# A lower bound on the energy of every unrestricted Hartree–Fock determinant with a given spin projection: 6 electrons in 5 orbitals of the molecule CC1=CCO1 with its C4–O bond stretched to 1.60 Å

The molecule C₄H₆O (SMILES CC1=CCO1, with its heavy atoms numbered from the left), with its C4–O bond stretched from 1.44 to 1.60 Å. Bond lengths in Å: C2–C3 1.34. We keep 6 electrons in 5 delocalized RHF/6-31G orbitals, named by their main parts, and freeze the other 32. Filled in the mean field: 1 = σ(C4–O), 2 = p(O) + π(C2–C3), 3 = p(O) − π(C2–C3). Empty: 4 = π*(C2–C3), 5 = σ*(C4–O).

H = Σ h_pq E_pq + ½ Σ (pq|rs) (E_pq E_rs − δ_qr E_ps), where E_pq = a†_p↑ a_q↑ + a†_p↓ a_q↓. It is defined by these rounded integrals, in units of 10 millihartree, with h_pq = h_qp and (pq|rs) = (qp|rs) = (rs|pq). Any others are zero.
h11 = −316, h22 = −279, h33 = −211, h44 = −174, h55 = −218, h15 = 42, h23 = −36, h24 = 12, h34 = 20
(11|11) = 71, (11|22) = 52, (11|33) = 36, (11|44) = 31, (11|55) = 60, (22|22) = 57, (22|33) = 39, (22|44) = 37, (22|55) = 43, (33|33) = 41, (33|44) = 42, (33|55) = 33, (44|44) = 49, (44|55) = 29, (55|55) = 61
(12|12) = 3, (13|13) = 1, (15|15) = 17, (23|23) = 12, (24|24) = 6, (25|25) = 1, (34|34) = 11, (35|35) = 1
(11|15) = −10, (11|23) = 13, (11|24) = −5, (11|34) = −6, (22|15) = −13, (22|23) = 13, (22|24) = −3, (22|34) = −8, (33|15) = −4, (33|23) = −1, (33|24) = −1, (33|34) = 2, (44|15) = −2, (44|23) = −6, (44|24) = 4, (44|34) = −1, (55|23) = 9, (55|24) = −4, (55|34) = −2
(12|13) = 2, (12|14) = −1, (12|25) = −2, (12|35) = −1, (12|45) = 1, (13|25) = −1, (13|35) = −1, (14|25) = 1, (15|23) = −7, (15|24) = 2, (15|34) = 5, (23|24) = −5, (23|34) = −4, (24|34) = −4, (25|35) = 1

Proved bounds are rounded outwards, and the gaps between them come from the printed numbers. Means, estimates and other approximate numbers below are rounded one at a time, so a list of them can miss its exact total in the last digit, and one that shows as zero may just be small.

Let E be the lowest energy of any single determinant with three up and three down electrons, whose orbitals are real combinations of these and may differ between the spins. A self-consistent field calculation finds only a stationary point. The aim is to prove how far below it the global minimum can be.

## The energy as a quadratic polynomial

A determinant is described by a density matrix γ for each spin, which is symmetric, has γ² = γ, and has the number of electrons as its trace. The mean-field determinant |22200⟩ has the energy −967. If δ↑ and δ↓ are the changes in γ from it, and δ is their sum, the energy changes by exactly
Σ_σ tr F_σ δ_σ + ½ Σ (pq|rs) δ_pq δ_rs − ½ Σ_σ Σ (pr|qs) δ_σpq δ_σrs.
Its Fock matrix F_σpq = h_pq + Σ (pq|rs)(γ↑ + γ↓)_rs − Σ (pr|qs) γ_σrs is
for both spins: F11 = −73, F22 = −55, F33 = −33, F44 = 29, F55 = 35, F15 = 1, F24 = 2, F34 = −1
The exchange term makes this polynomial non-convex. But we may add Σ_σ tr Λ_σ (γ_σ² − γ_σ) for any symmetric matrices Λ, as that is zero for every determinant. It adds tr Λ δ² to the quadratic part. If that makes it positive definite, completing the square gives a lower bound. We settle for the first such bound that comes within 2 millihartree of our upper bound, if one does.

## The natural multipliers

To cancel the linear terms among the filled orbitals and among the empty ones, take Λ = γ (μ − F) γ + (1 − γ)(F − μ)(1 − γ), where μ is free because the trace of δ_σ is zero. That leaves only the elements of F between filled and empty orbitals, which vanish at a stationary point. Choose μ to make the quadratic part as positive as possible:
for both spins, μ = −2: Λ11 = 71, Λ22 = 53, Λ33 = 31, Λ44 = 31, Λ55 = 37

Two kinds of change are most likely to make the quadratic part negative, because they move the two spins oppositely and so cost no Coulomb energy. Let Δ = F_aa − F_ii, averaged over the spins that move. Rotating a filled orbital i towards an empty one a, with δ↑_ia = −δ↓_ia = x, gives 2x² (Δ − (ii|aa) − (ia|ia)). Moving occupation, with δ↑_aa = −δ↑_ii = −δ↓_aa = δ↓_ii = x, gives 2x² (Δ − ½ (ii|ii) − ½ (aa|aa) + (ia|ia)).

| i → a | Δ | bracket for rotating | bracket for moving occupation |
| --- | --- | --- | --- |
| 1 → 4 | 102 | 71 | 42 |
| 1 → 5 | 108 | 31 | 59 |
| 2 → 4 | 84 | 41 | 37 |
| 2 → 5 | 90 | 46 | 32 |
| 3 → 4 | 62 | 9 | 28 |
| 3 → 5 | 68 | 34 | 18 |

An exact Cholesky factorization shows that the quadratic part is positive definite on traceless δ↑ and δ↓. Its lowest eigenvalue, for tr δ↑² + tr δ↓² = 1, is about 2.1. Completing the square on the linear terms that remain puts the polynomial's minimum at most 0.19 below −967, so E ≥ −967.19.

## A lower determinant

Going downhill numerically from 40 random starts, and keeping the lowest result, leads to these orbitals, as unnormalized combinations of orbitals 1 to 5:
for both spins: (1, 0, 0, 0, −0.01), (0, 1, 0, −0.03, 0) and (0, 0, 1, 0.02, 0)
Its occupations are about (2.00, 2.00, 2.00, 0.00, 0.00), and its mean of S² is about 0.00. Evaluating its energy exactly gives E ≤ −967.17, which is about 0.17 below the mean field.

## What correlation adds

Let E′ be the lowest energy of any state of 6 electrons.

H is small enough to diagonalize numerically, so we use the ground state and its energy to choose a short trial state, allowing up to six configurations and 20 determinants in all. For an upper bound, mix these configurations, where |2↑↓20⟩ means a†_1↑ a†_1↓ a†_2↑ a†_3↓ a†_4↑ a†_4↓ acting on the vacuum, and so on:
φ1 = |22200⟩
φ2 = |02202⟩
φ3 = |22020⟩
φ4 = |2↑↓20⟩ − |2↓↑20⟩
φ5 = |↑2↑↓↓⟩ − |↑2↓↑↓⟩ − |↓2↑↓↑⟩ + |↓2↓↑↑⟩
φ6 = |20220⟩
The determinant |22200⟩ has the energy −2·316 − 2·279 − 2·211 + 71 + 57 + 41 + 4·52 + 4·36 + 4·39 − 2·3 − 2·1 − 2·12 = −967. By the Slater–Condon rules, the lower triangle of ⟨φi|H + 967|φj⟩ is
φ1: 0
φ2: 17, 142
φ3: 11, 0, 68
φ4: 8, 0, −14, 210
φ5: 20, 20, 20, −6, 500
φ6: 6, 0, 12, −42, 0, 138
Take ψ′ = 50 φ1 − 6 φ2 − 7 φ3 − 3 φ4 − φ5 − 2 φ6. Then ⟨ψ′|H + 967|ψ′⟩ = −12386 and ⟨ψ′|ψ′⟩ = 2611, so E′ ≤ −967 − 12386/2611 ≤ −971.74.

So no such determinant comes within 4.55 of the true energy.

## Result

So −967.19 ≤ E ≤ −967.17 is proved for this Hamiltonian. No such determinant is more than 0.02 below the one that was found.

# The same method for 6 electrons in 5 orbitals of the molecule CC1=CCO1 with its C4–O bond stretched to 2.00 Å

The molecule C₄H₆O (SMILES CC1=CCO1, with its heavy atoms numbered from the left), with its C4–O bond stretched from 1.44 to 2.00 Å. Bond lengths in Å: C2–C3 1.34. We keep 6 electrons in 5 delocalized RHF/6-31G orbitals, named by their main parts, and freeze the other 32. Filled in the mean field: 1 = p(O) + π(C2–C3), 2 = σ(C4–O), 3 = p(O) − π(C2–C3). Empty: 4 = σ*(C4–O), 5 = π*(C2–C3).

H = Σ h_pq E_pq + ½ Σ (pq|rs) (E_pq E_rs − δ_qr E_ps), where E_pq = a†_p↑ a_q↑ + a†_p↓ a_q↓. It is defined by these rounded integrals, in units of 10 millihartree, with h_pq = h_qp and (pq|rs) = (qp|rs) = (rs|pq). Any others are zero.
h11 = −265, h22 = −280, h33 = −210, h44 = −191, h55 = −175, h13 = −38, h15 = 11, h24 = 44, h35 = 23
(11|11) = 52, (11|22) = 49, (11|33) = 39, (11|44) = 34, (11|55) = 39, (22|22) = 63, (22|33) = 36, (22|44) = 46, (22|55) = 32, (33|33) = 41, (33|44) = 31, (33|55) = 40, (44|44) = 55, (44|55) = 28, (55|55) = 50
(12|12) = 2, (13|13) = 13, (14|14) = 1, (15|15) = 7, (23|23) = 1, (24|24) = 14, (35|35) = 10
(11|13) = 12, (11|15) = −2, (11|24) = −12, (11|35) = −8, (22|13) = 14, (22|15) = −6, (22|24) = −13, (22|35) = −7, (33|15) = −2, (33|24) = −4, (33|35) = 2, (44|13) = 5, (44|15) = −3, (44|24) = 5, (44|35) = −1, (55|13) = −5, (55|15) = 5, (55|24) = −3, (55|35) = −2
(12|14) = −1, (12|23) = 2, (12|25) = −1, (12|34) = −1, (13|15) = −5, (13|24) = −8, (13|35) = −6, (14|23) = −1, (15|24) = 2, (15|35) = −3, (23|25) = −1, (23|34) = −1, (24|35) = 5

Let E be the lowest energy of any single determinant with three up and three down electrons, whose orbitals are real combinations of these and may differ between the spins.

## The energy as a quadratic polynomial

The mean-field determinant |22200⟩ has the energy −890.
Its Fock matrix F_σpq = h_pq + Σ (pq|rs)(γ↑ + γ↓)_rs − Σ (pr|qs) γ_σrs is
for both spins: F11 = −52, F22 = −50, F33 = −33, F44 = 16, F55 = 30, F24 = 1, F35 = 1

## The natural multipliers

Choose μ to make the quadratic part as positive as possible:
for both spins, μ = −11: Λ11 = 41, Λ22 = 39, Λ33 = 22, Λ44 = 27, Λ55 = 41

| i → a | Δ | bracket for rotating | bracket for moving occupation |
| --- | --- | --- | --- |
| 1 → 4 | 68 | 33 | 15.5 |
| 1 → 5 | 82 | 36 | 38 |
| 2 → 4 | 66 | 6 | 21 |
| 2 → 5 | 80 | 48 | 23.5 |
| 3 → 4 | 49 | 18 | 1 |
| 3 → 5 | 63 | 13 | 27.5 |

Here the quadratic part isn't positive. Its lowest eigenvalue, for tr δ↑² + tr δ↓² = 1, is about −4.4. For example, with the nonzero elements
δ↑22 = −1, δ↑44 = 1, δ↑13 = −1, δ↑24 = 1, δ↓22 = 1, δ↓44 = −1, δ↓13 = 1, δ↓24 = −1
it is −12. Either there is a lower determinant, or these multipliers are too weak to show that there isn't.

Going downhill numerically from 40 random starts finds nothing that is even a millihartree lower.

## Using the limits on the occupations

So far nothing says directly that each occupation lies between 0 and 1. The term (pp|pp) δ↑_pp δ↓_pp can then be negative even for a filled or an empty orbital, by taking one spin's occupation outside that range. But γ↑_pp γ↓_pp and (1 − γ↑_pp)(1 − γ↓_pp) are nonnegative, so we may subtract multiples of them, which cancels part of that term. Tuning for the most positive quadratic part, with a penalty on large multiples, and then rounding, subtract
39(1 − γ↑22)(1 − γ↓22) + 33 γ↑44 γ↓44

With the same rule for Λ about this determinant, the best choice is μ = −3 for both spins.

The quadratic part's lowest eigenvalue is then about −0.68, which isn't enough.

## Tuning all the multipliers

Large enough multipliers always make the quadratic part positive, but they leave a linear term, and completing the square then costs something. Tuning all the multipliers numerically for the best bound, with a safety margin so that the quadratic part stays positive when they are rounded, gives
for both spins: Λ11 = 48.4, Λ22 = 48, Λ33 = 29.4, Λ44 = 18.9, Λ55 = 33.9, Λ15 = −4, Λ24 = 3, Λ35 = −3
and, in place of any earlier ones, the nonnegative products to subtract are 34.6(1 − γ↑11)(1 − γ↓11) + 43.9(1 − γ↑22)(1 − γ↓22) + 21.2 γ↑44 γ↓44 + 47.1 γ↑55 γ↓55.

An exact Cholesky factorization shows that the quadratic part is positive definite on traceless δ↑ and δ↓. Its lowest eigenvalue, for tr δ↑² + tr δ↓² = 1, is about 0.14. Completing the square on the linear terms that remain puts the polynomial's minimum at most 0.21 below −890, so E ≥ −890.21.

## What correlation adds

Let E′ be the lowest energy of any state of 6 electrons.

H is small enough to diagonalize numerically, so we use the ground state and its energy to choose a short trial state, allowing up to six configurations and 20 determinants in all. For an upper bound, mix these configurations, where |↑2↓02⟩ means a†_1↑ a†_2↑ a†_2↓ a†_3↓ a†_5↑ a†_5↓ acting on the vacuum, and so on:
φ1 = |22200⟩
φ2 = |20220⟩
φ3 = |22002⟩
φ4 = |2↑↑↓↓⟩ − |2↑↓↓↑⟩ − |2↓↑↑↓⟩ + |2↓↓↑↑⟩
φ5 = |↑2↓02⟩ − |↓2↑02⟩
φ6 = |02202⟩
The determinant |22200⟩ has the energy −2·265 − 2·280 − 2·210 + 52 + 63 + 41 + 4·49 + 4·39 + 4·36 − 2·2 − 2·13 − 2·1 = −890. By the Slater–Condon rules, the lower triangle of ⟨φi|H + 890|φj⟩ is
φ1: 0
φ2: 14, 94
φ3: 10, 0, 77
φ4: −20, −20, −20, 366
φ5: 6, 0, −14, 8, 212
φ6: 7, 0, 13, 0, −38, 124
Take ψ′ = 20 φ1 − 3 φ2 − 2 φ3 + φ4 − φ5 − φ6. Then ⟨ψ′|H + 890|ψ′⟩ = −1840 and ⟨ψ′|ψ′⟩ = 420, so E′ ≤ −890 − 1840/420 ≤ −894.38.

So no such determinant comes within 4.17 of the true energy.

## Result

So −890.21 ≤ E ≤ −890.00 is proved for this Hamiltonian. No such determinant is more than 0.21 below the mean-field one.